A one-dimensional mixture of four Bose gases and one Fermi gas with contact repulsion

Spinless particles fill an infinite line, with ħ = 1, total density 1 and pair potentials λc δ(x − x′). We bound the ground-state energy per particle, E, at λ = 0.02, 0.1, 1 and 2.

Species | Density | Mass | c with A | c with B | c with C | c with D | c with E
A (boson) | 0.2 | 1 | 4 | 1 | 2 | 1 | 3
B (boson) | 0.3 | 2 | 1 | 2 | 1 | 0 | 2
C (boson) | 0.2 | 1.25 | 2 | 1 | 8 | 1 | 1
D (boson) | 0.2 | 5 | 1 | 0 | 1 | 2 | 2
E (fermion) | 0.1 | 5 | 3 | 2 | 1 | 2 | –

Bounds on E and e(γ) are rounded outwards (lower ones down, upper ones up). Gaps come from the printed numbers.

A Lieb–Liniger gas of density n, inverse mass μ and coupling g has the energy density μn³e(γ)/2, with γ = g/(μn). Here e rises from γ at weak coupling to π²/3, and is enclosed from its integral equation, at the unrounded γ. The lowest state of any symmetry is bosonic, so this is a lower bound for any set of species that share μ and g. Split H into such pieces, where the μ's of those that hold a species add to at most its 1/mass, and the g's of those that hold a pair to at most its λc. The pieces' energies add to a lower bound. Like fermions never meet, so their coupling counts as ∞.

λ | Piece | n | μ | g | γ | e(γ) ≥ | Energy
0.02 | ABCE | 0.8 | 0.1 | 0.02 | 0.250 | 0.2009 | 0.005143
0.02 | ADE | 0.5 | 0.063 | 0.02 | 0.635 | 0.4459 | 0.001756
0.02 | AC | 0.4 | 0.17 | 0.02 | 0.294 | 0.2319 | 0.001262
0.02 | BE | 0.4 | 0.0357 | 0.015 | 1.05 | 0.6635 | 0.000758
0.02 | CD | 0.4 | 0.137 | 0.02 | 0.365 | 0.2799 | 0.001227
0.02 | A | 0.2 | 0.667 | 0.02 | 0.150 | 0.1267 | 0.000338
0.02 | B | 0.3 | 0.3643 | 0.005 | 0.0457 | 0.04173 | 0.000205
0.02 | C | 0.2 | 0.393 | 0.1 | 1.27 | 0.7656 | 0.001204
0.02 | E | 0.1 | 0.0013 | ∞ | ∞ | 3.289 | 0.000002
So E ≥ 0.01189. Unused coupling: AE 0.02, BE 0.005, DE 0.02.
0.1 | ABCE | 0.8 | 0.11 | 0.066 | 0.750 | 0.5102 | 0.01437
0.1 | ACDE | 0.7 | 0.044 | 0.0336 | 1.09 | 0.6828 | 0.00515
0.1 | ABC | 0.7 | 0.11 | 0.0336 | 0.436 | 0.3262 | 0.00615
0.1 | ACD | 0.6 | 0.124 | 0.0664 | 0.892 | 0.5853 | 0.00784
0.1 | BE | 0.4 | 0.0098 | 0.012 | 3.06 | 1.368 | 0.00043
0.1 | DE | 0.3 | 0.0317 | 0.1 | 10.5 | 2.345 | 0.00100
0.1 | A | 0.2 | 0.612 | 0.2004 | 1.64 | 0.9169 | 0.00224
0.1 | B | 0.3 | 0.2702 | 0.0884 | 1.09 | 0.6826 | 0.00249
0.1 | C | 0.2 | 0.412 | 0.6004 | 7.29 | 2.073 | 0.00342
0.1 | E | 0.1 | 0.0045 | ∞ | ∞ | 3.289 | 0.00001
So E ≥ 0.0431. Unused coupling: AB 0.0004, AC 0.0004, AE 0.2004, BC 0.0004, BE 0.122, CE 0.0004, DE 0.0664.
1 | ACDE | 0.7 | 0.2 | 1 | 7.14 | 2.058 | 0.0706
1 | ABC | 0.7 | 0.5 | 1 | 2.86 | 1.313 | 0.1126
1 | A | 0.2 | 0.3 | 2 | 33.3 | 2.929 | 0.0035
1 | C | 0.2 | 0.1 | 6 | 300 | 3.246 | 0.0013
So E ≥ 0.188. Unused coupling: AE 2, BB 1, BE 2, DD 1, DE 1.
2 | ABCE | 0.8 | 0.055 | 0.31 | 7.05 | 2.047 | 0.0288
2 | ACDE | 0.7 | 0.145 | 1.4 | 13.8 | 2.522 | 0.0627
2 | ABC | 0.7 | 0.445 | 1.69 | 5.43 | 1.836 | 0.1401
2 | ACD | 0.6 | 0.055 | 0.37 | 11.2 | 2.389 | 0.0142
2 | AC | 0.4 | 0.1 | 0.227 | 5.68 | 1.873 | 0.0060
2 | A | 0.2 | 0.2 | 4.003 | 100 | 3.162 | 0.0025
So E ≥ 0.254. Unused coupling: AC 0.003, AD 0.23, AE 4.29, BB 2, BE 3.69, CC 12.003, CD 0.23, CE 0.29, DD 2.23, DE 2.6.

From above, a group of species shares one Lieb–Liniger wavefunction, with μ averaged over its particles and g over its pairs. Groups that overlap are independent, and add the mean field λc n n′ for each two of their species. Separate domains divide the line; n is then the density inside one, and its energy is weighted by its share.

λ | Group | Domain (share) | n | μ | g | γ | e(γ) ≤ | Energy
0.02 | A | 1 (1) | 0.2 | 1 | 0.08 | 0.400 | 0.3030 | 0.001212
0.02 | B | 1 (1) | 0.3 | 0.5 | 0.04 | 0.267 | 0.2129 | 0.001437
0.02 | C | 1 (1) | 0.2 | 0.8 | 0.16 | 1.00 | 0.6393 | 0.002046
0.02 | D | 1 (1) | 0.2 | 0.2 | 0.04 | 1.00 | 0.6393 | 0.000511
0.02 | E | 1 (1) | 0.1 | 0.2 | ∞ | ∞ | 3.290 | 0.000329
Mean field adds 0.009200, so E ≤ 0.01474.
0.1 | A | 1 (1) | 0.2 | 1 | 0.4 | 2.00 | 1.051 | 0.00420
0.1 | B | 1 (1) | 0.3 | 0.5 | 0.2 | 1.33 | 0.7925 | 0.00535
0.1 | C | 1 (1) | 0.2 | 0.8 | 0.8 | 5.00 | 1.769 | 0.00566
0.1 | D | 1 (1) | 0.2 | 0.2 | 0.2 | 5.00 | 1.769 | 0.00142
0.1 | E | 1 (1) | 0.1 | 0.2 | ∞ | ∞ | 3.290 | 0.00033
Mean field adds 0.04600, so E ≤ 0.0630.
1 | A | 1 (0.29) | 20/29 | 1 | 4 | 5.80 | 1.891 | 0.0899
1 | B | 2 (0.35) | 6/7 | 0.5 | 2 | 4.67 | 1.712 | 0.0943
1 | D | 2 (0.35) | 4/7 | 0.2 | 2 | 17.5 | 2.657 | 0.0174
1 | C | 3 (0.36) | 5/9 | 0.8 | 8 | 18.0 | 2.672 | 0.0660
1 | E | 3 (0.36) | 5/18 | 0.2 | ∞ | ∞ | 3.290 | 0.0025
Mean field adds 0.0556, so E ≤ 0.326.
2 | AC | 1 (0.55) | 8/11 | 0.9 | 8 | 12.2 | 2.447 | 0.2330
2 | B | 2 (0.35) | 6/7 | 0.5 | 4 | 9.33 | 2.262 | 0.1246
2 | D | 2 (0.35) | 4/7 | 0.2 | 4 | 35.0 | 2.946 | 0.0192
2 | E | 3 (0.1) | 1 | 0.2 | ∞ | ∞ | 3.290 | 0.0329
So E ≤ 0.410.

Method | λ = 0.02 | λ = 0.1 | λ = 1 | λ = 2
E ≥, pieces of one species (0.05 s per λ) | 0.00553 | 0.0169 | 0.040 | 0.044
E ≥, pieces of up to two species (0.2 s) | 0.01046 | 0.0367 | 0.124 | 0.147
E ≥, pieces of up to three species (0.3 s) | 0.01172 | 0.0418 | 0.172 | 0.234
E ≥, pieces of up to four species (0.3 s) | 0.01189 | 0.0431 | 0.188 | 0.254
E ≥, pieces of up to five species (0.3 s) | 0.01189 | 0.0431 | 0.188 | 0.254
E ≤, all independent | 0.01474 | 0.0630 | 0.501 | 0.965
E ≤, one group | 0.93762 | 0.9377 | 0.938 | 0.938
E ≤, all apart | 0.03734 | 0.1286 | 0.500 | 0.627
E ≤, best grouping | 0.01474 | 0.0630 | 0.326 | 0.410
best gap/upper bound | 19% | 32% | 42% | 38%